Three charges in a plane: bounding the mean distance between particles 1 and 2 from both sides by a moment bootstrap

Particles 1, 2 and 3 move in the xy plane with masses 1, 1 and 0.5 and charges −1, −1 and 2, and their centre of mass is at rest. The distances of 1 and 2 from 3 are a and b, and from each other u. Throughout, ∇² stands for Σ∇ᵢ²/mᵢ and ∇f·∇g for Σ∇ᵢf·∇ᵢg/mᵢ, summed over the moving particles. E is the ground-state energy. In units with ħ = 1, in which the Coulomb energy of unit charges at unit distance is 1,
  H = −∇²/2 + V, with V = −2/a − 2/b + 1/u.
Take it as known from a trial state that E ≤ −4.128. The trial state's other means are not bounds, however. The task is to bound the mean distance between particles 1 and 2 in the exact state, without a basis set.

The configurations are |a − b| ≤ u ≤ a + b. The cosines of the triangle's angles at 1, 2 and 3 are c₁ = (a² + u² − b²)/(2au), c₂ = (b² + u² − a²)/(2bu) and c = (a² + b² − u²)/(2ab). The lowest state is unique and has no nodes, so it is a function of a, b and u that is symmetric in a and b. With Δ = ∇²,
  |∇a|² = 3, |∇b|² = 3, |∇u|² = 2, ∇a·∇b = 2c, ∇a·∇u = c₁, ∇b·∇u = c₂, Δa = 3/a, Δb = 3/b, Δu = 2/u.
The quantity to bound is the mean of O = u. In the trial state, which comes from a large variational calculation, this mean is about 1.12 (computed).

Let ψ be the lowest state, ⟨X⟩ the mean of X with weight |ψ|², and g = ∇ ln ψ. For any function f, ⟨f(H − E)⟩ = 0, which after integrating by parts reads
  ⟨f|g|²/2 + f(V − E) − Δf/4⟩ = 0.
For any vector field Y, integrating by parts gives
  ⟨Y·g + div Y/2⟩ = 0,
where div(h∇v) = ∇h·∇v + hΔv. Here Y and ∇f must stay bounded near the charges, have no jumps, and grow at most like a power, so that no boundary term is left. The bootstrap keeps a few of these identities, forgets that they come from a wave function, and allows any probability distribution of the configuration and of g that satisfies them. The bound is the most extreme mean of any allowed distribution. An identity that this distribution already satisfies can't improve it alone. One that it violates may not either, if other distributions tie with it. To prove a bound, add the identities with multipliers, so that f and Y become sums, and κ multiplies the virial theorem, ⟨|g|²/2 − V′/2⟩ = 0, where V′ is the derivative of V with respect to a dilation, which multiplies each term by its degree in length. Completing the square in g gives
  ⟨f(V − E) − κV′/2 − Δf/4 + div Y/2 − |Y|²/(2(f + κ))⟩ ≤ 0, provided that f ≥ 0 and f + κ ≥ 0.
As f ≥ 0, this stays true with E raised to −4.128. Call the function in these brackets U. Then if O + U ≥ C everywhere, ⟨O⟩ ≥ C, and if O − U ≤ C everywhere, ⟨O⟩ ≤ C. “Proved” means that this was verified rigorously for all configurations by Bernstein subdivision. Proved bounds are rounded outwards. Limits are for ε → 0⁺, and a vanishing probability can still add to a mean that is large there. The distributions are rounded, so they meet even the kept identities only to within about 3% of their terms.

Each round scans a list of 25 simple identities for single additions, taking each f with its matching Y. It also looks for groups, by adding all the identities up to some degree and, if they gain, dropping the least useful in turn. It sets aside additions that gain too little, are numerically doubtful, or would bring more than 8 new identities or 18 in all. Of the rest it keeps the one with the largest estimate of ln(old gap/new gap)/(n + 1), even if another has a better bound. Here n is the number of identities added, and the gap is to the trial state's mean of O. Any other additions shown are picked afterwards, and only if their bounds are worse and don't nearly tie. The tests on the distributions also come afterwards, and play no part in the choice.

First the lower bound. Start with (1) and (2):
  (1) f = 1: ⟨|g|²⟩/2 − 2⟨1/a⟩ − 2⟨1/b⟩ + ⟨1/u⟩ − E = 0.
  (2) Y = ∇a + ∇b: ⟨∇a·g⟩ + ⟨∇b·g⟩ + 3⟨1/a⟩/2 + 3⟨1/b⟩/2 = 0.
With f = 0.045 and Y = 0.06∇a + 0.06∇b, ⟨O⟩ ≥ 0.21 is proved.
The allowed distribution with the smallest ⟨O⟩ is about this one (computed), which no wave function has:
  probability 0.51 at a = 0.71, b = 0.5, u = 0.21 (in line on the same side of 3), with g = −1.33∇a − 1.33∇b
  probability 0.49 at a = 1/ε + 0.1, b = 1/ε + 0.1, u = 0.2 (both far away, in the same direction from 3), with g = −1.33∇a − 1.33∇b
  probability 7.1ε at a = 1 + ε, b = ε, u = 1 (particle 2 at 3, in line on the same side of 3), with g = −1.33∇a − 1.33∇b

Round 1. Some of the candidate identities, tested on this distribution with E = −4.128:
  (3) f = u: ⟨u|g|²⟩/2 − ⟨1/u⟩/2 + 1 − 2⟨u/a⟩ − 2⟨u/b⟩ − E⟨u⟩ = 0.
    Here the left side is 1.8 − 2.4 + 1.0 − 0.3 − 14.6 + 0.8 ≈ −13.7.
  (4) Y = u∇a + u∇b: ⟨u∇a·g⟩ + ⟨u∇b·g⟩ + ⟨c₁ + c₂⟩/2 + 3⟨u/a⟩/2 + 3⟨u/b⟩/2 = 0.
    Here the left side is −1.4 − 1.4 + 0 + 0.2 + 11.0 ≈ 8.4.
  (5) Y = u∇u: ⟨u∇u·g⟩ + 2 = 0.
    Here the left side is 0 + 2.00 ≈ 2.00.
  (6) f = a + b: ⟨(a + b)|g|²⟩/2 − 3⟨1/a⟩/4 − 3⟨1/b⟩/4 − 4 − 2⟨a/b⟩ + ⟨a/u⟩ − 2⟨b/a⟩ + ⟨b/u⟩ − E⟨a + b⟩ = 0.
    Here the left side tends to +∞.
  (7) Y = a∇b + b∇a: ⟨b∇a·g⟩ + ⟨a∇b·g⟩ + 3⟨a/b⟩/2 + 3⟨b/a⟩/2 + 2⟨c⟩ = 0.
    Here the left side tends to −∞.
  (8) The virial theorem, from ⟨[H, G]⟩ = 0 for the generator G of dilations: ⟨|g|²⟩/2 − ⟨1/a⟩ − ⟨1/b⟩ + ⟨1/u⟩/2 = 0.
    Here the left side is 8.84 − 0.72 − 8.12 + 2.44 ≈ 2.44.
  (9) Y = a∇a + b∇b: ⟨a∇a·g⟩ + ⟨b∇b·g⟩ + 6 = 0.
    Here the left side tends to −∞.
  (10) Y = ∇u: ⟨∇u·g⟩ + ⟨1/u⟩ = 0.
    Here the left side is 0 + 4.88 ≈ 4.88.
Adding identities to those kept so far would give (computed):
  (3), (4), (5), (6), (7) and (8): ⟨O⟩ ≥ 0.71
  (6), (7) and (9): no gain (meaning under about 1% of what is left to gain)
  (10): ⟨O⟩ ≥ 0.34
Keep (3), (4), (5), (6), (7) and (8). Leaving one of them out would give, for example (computed):
  (3), (4), (5), (6) and (8) alone: ⟨O⟩ ≥ 0.50
  (3), (4), (5), (6) and (7) alone: ⟨O⟩ ≥ 0.49
With f = 0.002 + 0.094a + 0.094b + 0.1833u, Y = (0.22 + 0.17b + 0.2u)∇a + (0.22 + 0.17a + 0.2u)∇b + 0.46u∇u and κ = 0.24, ⟨O⟩ ≥ 0.7 is proved.

Round 2. Some of the candidate identities:
  (11) Y = a∇u + b∇u: ⟨(a + b)∇u·g⟩ + ⟨c₁ + c₂⟩/2 + ⟨a/u⟩ + ⟨b/u⟩ = 0.
  (12) f = a² + b²: ⟨(a² + b²)|g|²⟩/2 − 6 − 2⟨a²/b⟩ + ⟨a²/u⟩ − 2⟨a⟩ − 2⟨b²/a⟩ + ⟨b²/u⟩ − 2⟨b⟩ − E⟨a² + b²⟩ = 0.
  (13) Y = a²∇b + b²∇a: ⟨b²∇a·g⟩ + ⟨a²∇b·g⟩ + 3⟨a²/b⟩/2 + 3⟨b²/a⟩/2 + 2⟨ac⟩ + 2⟨bc⟩ = 0.
  (14) f = ab: ⟨ab|g|²⟩/2 − 3⟨a/b⟩/4 − 3⟨b/a⟩/4 − 2⟨a⟩ + ⟨ab/u⟩ − 2⟨b⟩ − ⟨c⟩ − E⟨ab⟩ = 0.
  (15) Y = ab∇a + ab∇b: ⟨ab∇a·g⟩ + ⟨ab∇b·g⟩ + ⟨a(3 + c)⟩ + ⟨b(3 + c)⟩ = 0.
  (16) f = u²: ⟨u²|g|²⟩/2 − 2 − 2⟨u²/a⟩ − 2⟨u²/b⟩ + ⟨u⟩ − E⟨u²⟩ = 0.
  (17) Y = u²∇a + u²∇b: ⟨u²∇a·g⟩ + ⟨u²∇b·g⟩ + 3⟨u²/a⟩/2 + 3⟨u²/b⟩/2 + ⟨u(c₁ + c₂)⟩ = 0.
Adding identities to those kept so far would give (computed):
  (9), (10), (11), (12) and (13): ⟨O⟩ ≥ 0.90
  (14) and (15): ⟨O⟩ ≥ 0.74
  (16) and (17): no gain
  (9): ⟨O⟩ ≥ 0.71
  (10): no gain
Keep (9), (10), (11), (12) and (13). Leaving one of them out would give, for example (computed):
  (10), (11), (12) and (13) alone: ⟨O⟩ ≥ 0.85
  (9), (10), (12) and (13) alone: ⟨O⟩ ≥ 0.84
With f = 0.238a + 0.238b + 0.242u + 0.027a² + 0.027b², Y = (0.413 + 0.12a + 0.4b + 0.23u + 0.04b²)∇a + (0.413 + 0.4a + 0.12b + 0.23u + 0.04a²)∇b + (−0.09 − 0.15a − 0.15b + 0.92u)∇u and κ = 0.43, ⟨O⟩ ≥ 0.89 is proved.
One more round was tried, but did not end in a better proved bound.

Now the upper bound. Start with (1) and (2).
No bound is found with these alone, so the search first adds (12), (13) and (18):
  (18) Y = a²∇a + b²∇b: ⟨a²∇a·g⟩ + ⟨b²∇b·g⟩ + 9⟨a⟩/2 + 9⟨b⟩/2 = 0.
With f = 0.3 + 0.183a² + 0.183b² and Y = (0.4 + 0.06a² + 0.26b²)∇a + (0.4 + 0.26a² + 0.06b²)∇b, ⟨O⟩ ≤ 2.06 is proved.
The allowed distribution with the largest ⟨O⟩ is about this one (computed), which no wave function has:
  probability 0.55 at a = 1.3, b = 1.2, u = 2.5 (in line on opposite sides of 3), with g = −∇a − 1.06∇b
  probability 0.45 at a = 1.71, b = 0.19, u = 1.52 (in line on the same side of 3), with g = −0.695∇a − 1.38∇b
  probability 0.47ε⁴ at a = 1/ε² + 1/ε, b = 1/ε, u = 1/ε² (both far away, in line on the same side of 3), with g = −0.33∇a − 1.42∇b
  probability 0.33ε² at a = ε + ε², b = ε², u = ε (both at 3, in line on the same side of 3), with g = −1.33∇a − 1.33∇b

Round 1. Some of the candidate identities, tested on this distribution with E = −4.128:
  (3) as above.
    Here the left side is 5.23 − 0.26 + 1.00 − 2.92 − 9.49 + 8.50 ≈ 2.06.
  (7) as above.
    Here the left side is −1.00 − 5.10 + 6.97 + 0.84 − 0.20 ≈ 1.51.
  (6) as above.
    Here the left side is 6.17 − 0.51 − 2.37 − 4.00 − 9.29 + 0.79 − 1.12 + 0.32 + 9.21 ≈ −0.80.
  (9) as above.
    Here the left side is −4.36 − 1.25 + 6.00 ≈ 0.39.
  (4) as above.
    Here the left side is −4.52 − 5.41 + 0.55 + 2.19 + 7.12 ≈ −0.07.
  (8) as above.
    Here the left side is 3.06 − 0.69 − 3.16 + 0.26 ≈ −0.53.
  (10) as above.
    Here the left side is −0.825 + 0.516 ≈ −0.309.
Adding identities to those kept so far would give (computed):
  (3) and (7): ⟨O⟩ ≤ 1.61
  (6), (7) and (9): ⟨O⟩ ≤ 1.86
  (3) and (4): ⟨O⟩ ≤ 1.81
  (8): ⟨O⟩ ≤ 2.01
  (10): ⟨O⟩ ≤ 2.04
Keep (3) and (7). Leaving one of them out would give, for example (computed):
  (7) alone: ⟨O⟩ ≤ 2.04
  (3) alone: ⟨O⟩ ≤ 1.96
With f = 0.28 + 0.15u + 0.15a² + 0.15b² and Y = (0.374 + 0.2b + 0.05a² + 0.2b²)∇a + (0.374 + 0.2a + 0.2a² + 0.05b²)∇b, ⟨O⟩ ≤ 1.63 is proved.
The allowed distribution with the largest ⟨O⟩ is about this one (computed), which no wave function has:
  probability 0.5 at a = 1.35, b = 0.45, u = 1.8 (in line on opposite sides of 3), with g = −0.698∇a − 1.19∇b
  probability 0.5 at a = 1.95, b = 0.54, u = 1.41 (in line on the same side of 3), with g = −0.661∇a − 1.39∇b
  probability 0.94ε at a = 1.2 + ε, b = ε, u = 1.2 (particle 2 at 3, in line on the same side of 3), with g = −0.66∇a − 1.33∇b
  probability 0.3ε at a = 2 + ε, b = ε, u = 2 (particle 2 at 3, in line on the same side of 3), with g = −0.486∇a − 1.33∇b
  probability 0.098ε² at a = ε + ε², b = ε², u = ε (both at 3, in line on the same side of 3), with g = −1.34∇a − 1.34∇b

Round 2. Some of the candidate identities, tested on this distribution with E = −4.128:
  (5) as above.
    Here the left side is −1.19 + 2.00 ≈ 0.81.
  (10) as above.
    Here the left side is −0.580 + 0.632 ≈ 0.052.
  (4) as above.
    Here the left side is −3.10 − 5.83 + 0.50 + 1.54 + 7.55 ≈ 0.66.
  (9) as above.
    Here the left side is −4.45 − 1.97 + 6.00 ≈ −0.42.
  (8) as above.
    Here the left side is 3.29 − 0.63 − 3.38 + 0.32 ≈ −0.40.
Adding identities to those kept so far would give (computed):
  (5): ⟨O⟩ ≤ 1.58
  (4), (5), (9) and (10): ⟨O⟩ ≤ 1.35
  (4): ⟨O⟩ ≤ 1.56
  (8): ⟨O⟩ ≤ 1.57
Keep (4), (5), (9) and (10). Leaving one of them out would give, for example (computed):
  (4), (9) and (10) alone: ⟨O⟩ ≤ 1.55
  (4), (5) and (10) alone: ⟨O⟩ ≤ 1.43
With f = 0.3306 + 0.345u + 0.1507a² + 0.1507b² and Y = (0.443 − 0.1a + 0.29b + 0.17u + 0.066a² + 0.201b²)∇a + (0.443 + 0.29a − 0.1b + 0.17u + 0.201a² + 0.066b²)∇b + (0.3u − 0.158)∇u, ⟨O⟩ ≤ 1.36 is proved.
The allowed distribution with the largest ⟨O⟩ is about this one (computed), which no wave function has:
  probability 0.677 at a = 1.53, b = 0.65, u = 1.33 (60° apart as seen from 3), with g = −0.783∇a − 1.28∇b − 0.2∇u
  probability 0.25 at a = 1.55, b = 0.15, u = 1.7 (in line on opposite sides of 3), with g = −0.611∇a − 1.29∇b − 0.27∇u
  probability 0.073 at a = 0.33, b = 0.06, u = 0.27 (in line on the same side of 3), with g = −1.09∇a − 1.36∇b + 0.17∇u
  probability 0.84ε³ at a = 1/ε + ε, b = ε, u = 1/ε (particle 2 at 3, particle 1 far away, in line on the same side of 3), with g = −0.438∇a − 1.33∇b
  probability 0.4ε⁴ at a = 1/ε² + 1/ε, b = 1/ε, u = 1/ε² (both far away, in line on the same side of 3), with g = −0.438∇a − 1.33∇b
  probability 0.36ε² at a = ε + ε², b = ε, u = ε² (both at 3, in line on the same side of 3), with g = −1.34∇a − 1.34∇b + 0.478∇u

Round 3. Some of the candidate identities, tested on this distribution with E = −4.128:
  (8) as above.
    Here the left side is 4.14 − 0.82 − 3.92 + 0.64 ≈ 0.04.
  (19) Y = a²∇u + b²∇u: ⟨(a² + b²)∇u·g⟩ + ⟨a²/u⟩ + ⟨b²/u⟩ + ⟨ac₁⟩ + ⟨bc₂⟩ = 0.
    Here the left side is −2.99 + 1.57 + 0.22 + 1.35 − 0.005 ≈ 0.15.
  (20) Y = u²∇u: ⟨u²∇u·g⟩ + 3⟨u⟩ = 0.
    Here the left side is −2.60 + 4.04 ≈ 1.44.
Adding identities to those kept so far would give (computed):
  (8): no gain
  (19): no gain
  (20): ⟨O⟩ ≤ 1.263
Keep (20). With f = 0.277 + 0.382u + 0.1593a² + 0.1593b² and Y = (0.372 − 0.09a + 0.287b + 0.22u + 0.074a² + 0.213b²)∇a + (0.372 + 0.287a − 0.09b + 0.22u + 0.213a² + 0.074b²)∇b + (−0.08 + 0.17u + 0.09u²)∇u, ⟨O⟩ ≤ 1.267 is proved.
The allowed distribution with the largest ⟨O⟩ is about this one (computed), which no wave function has:
  probability 0.584 at a = 1.23, b = 0.56, u = 1.27 (81° apart as seen from 3), with g = −0.836∇a − 1.23∇b − 0.27∇u
  probability 0.18 at a = 1.54, b = 0.21, u = 1.75 (in line on opposite sides of 3), with g = −0.649∇a − 1.27∇b − 0.37∇u
  probability 0.14 at a = 0.44, b = 0.08, u = 0.36 (in line on the same side of 3), with g = −1.01∇a − 1.37∇b + 0.016∇u
  probability 0.096 at a = 2.7, b = 1.2, u = 1.5 (in line on the same side of 3), with g = −0.736∇a − 1.35∇b − 0.17∇u
  probability 0.36ε² at a = ε + ε², b = ε, u = ε² (both at 3, in line on the same side of 3), with g = −1.34∇a − 1.34∇b + 0.29∇u
  probability 0.24ε at a = 2.7 + ε, b = ε, u = 2.7 (particle 2 at 3, in line on the same side of 3), with g = −0.511∇a − 1.33∇b − 0.419∇u
  probability 0.21ε² at a = 0.5/ε, b = 0.5/ε, u = 1/ε (both far away, in line on opposite sides of 3), with g = −0.901∇a − 0.901∇b − 1.13∇u

Round 4. Some of the candidate identities, tested on this distribution with E = −4.128:
  (16) as above.
    Here the left side is 7.2 − 2.0 − 2.5 − 12.9 + 1.3 + 8.0 ≈ −0.9.
  (17) as above.
    Here the left side is −4.46 − 7.08 + 1.87 + 9.70 + 1.51 ≈ 1.54.
  (21) f = au + bu: ⟨(au + bu)|g|²⟩/2 − ⟨c₁ + c₂⟩/2 − ⟨a/u⟩/2 − 3⟨u/a⟩/4 − ⟨b/u⟩/2 − 3⟨u/b⟩/4 + ⟨a⟩ − 2⟨au/b⟩ − 2⟨bu/a⟩ + ⟨b⟩ − 4⟨u⟩ − E⟨au + bu⟩ = 0.
    Here the left side is 10.7 − 0.5 − 0.5 − 0.7 − 0.2 − 3.2 + 1.3 − 12.6 − 0.9 + 0.5 − 5.0 + 11.0 ≈ −0.1.
  (22) Y = au∇b + bu∇a: ⟨bu∇a·g⟩ + ⟨au∇b·g⟩ + 3⟨au/b⟩/2 + 3⟨bu/a⟩/2 + ⟨ac₂⟩/2 + ⟨bc₁⟩/2 + 2⟨uc⟩ = 0.
    Here the left side is −2.40 − 7.50 + 9.43 + 0.68 + 0.08 + 0.23 − 0.01 ≈ 0.51.
  (15) as above.
    Here the left side is −2.96 − 3.59 + 4.10 + 1.61 ≈ −0.84.
  (6) as above.
    Here the left side is 7.46 − 0.71 − 2.98 − 4.00 − 8.47 + 1.07 − 0.72 + 0.39 + 7.46 ≈ −0.50.
  (14) as above.
    Here the left side is 3.69 − 3.18 − 0.27 − 2.63 + 0.57 − 0.98 − 0.15 + 3.42 ≈ 0.47.
  (8) as above.
    Here the left side is 4.27 − 0.95 − 3.97 + 0.69 ≈ 0.04.
Adding identities to those kept so far would give (computed):
  (6): ⟨O⟩ ≤ 1.252
  (14), (15), (16), (17), (21) and (22): ⟨O⟩ ≤ 1.177
  (8): no gain
Keep (14), (15), (16), (17), (21) and (22). Leaving one of them out would give, for example (computed):
  (15), (16), (17), (21) and (22) alone: ⟨O⟩ ≤ 1.217
  (14), (16), (17), (21) and (22) alone: ⟨O⟩ ≤ 1.208
With f = 0.185 + 0.285u + 0.11024a² − 0.14ab + 0.07au + 0.11024b² + 0.07bu + 0.107u² and Y = (0.249 − 0.05a + 0.12b + 0.224u + 0.059a² − 0.17ab + 0.1731b² + 0.14bu + 0.07u²)∇a + (0.249 + 0.12a − 0.05b + 0.224u + 0.1731a² − 0.17ab + 0.14au + 0.059b² + 0.07u²)∇b + (−0.027 + 0.04u + 0.24u²)∇u, ⟨O⟩ ≤ 1.181 is proved.

Together, 0.89 ≤ ⟨O⟩ ≤ 1.181.